Matching powers in a factorization for a decic potential in three dimensions

A particle in three dimensions has H = −∇² + V with V = 4r¹⁰ − 4r⁸ + 9r⁶ − 22r⁴ + 11r² (ħ²/2m = 1). E₀ is its lowest energy with angular momentum ℓ = 1. Choose the factorization so as to cancel as much of V as possible. Does it give E₀ exactly?

Bounds are rounded outwards (lower ones down, upper ones up). Percentages come from the rounded numbers as printed.

Writing ψ = rYf(r), with Y a spherical harmonic, makes f a radial function in 5 dimensions, with ∇²f = f″ + 4f′/r and weight r⁴.

For real W(r), integrating ‖f′ + Wf‖² by parts gives H = A†A + U, with A = d/dr + W and U = V + div W − W², where div W = W′ + 4W/r (it is enough to treat f that vanish near r = 0). As A†A ≥ 0, E₀ ≥ inf U, and a number lies under U if the difference can be written with no negative term. Take W = ar⁵ + br³ + kr, and cancel the coefficients in U of
  r¹⁰: 4 − a² = 0, take a = 2
  r⁸: −2ab − 4 = −4b − 4 = 0, so b = −1
  r⁶: −2ak − b² + 9 = 8 − 4k = 0, so k = 2

With W = 2r⁵ − r³ + 2r,
  div W = 18r⁴ − 7r² + 10 and W² = 4r¹⁰ − 4r⁸ + 9r⁶ − 4r⁴ + 4r²
  U = 10
is constant. A annihilates χ = exp(−∫W), and χ = e^(−r⁶/3 + r⁴/4 − r²) has finite energy. So E₀ = 10 exactly.

For comparison: the state f = e^(−ar²/2) has ⟨rⁿ⁺²⟩/⟨rⁿ⟩ = (n + 5)/(2a), and kinetic energy 5a/2. So ⟨H⟩ = 5a/2 + 45045/(8a⁵) − 3465/(4a⁴) + 2835/(8a³) − 385/(2a²) + 55/(2a), which has a minimum near a = 4.15, and a = 5 gives E₀ ≤ 25/2 + 9009/5000 − 693/500 + 567/200 − 77/10 + 11/2 = 33877/2500 < 13.6. That is too high by 30% of the height above the bottom of the well (12.0).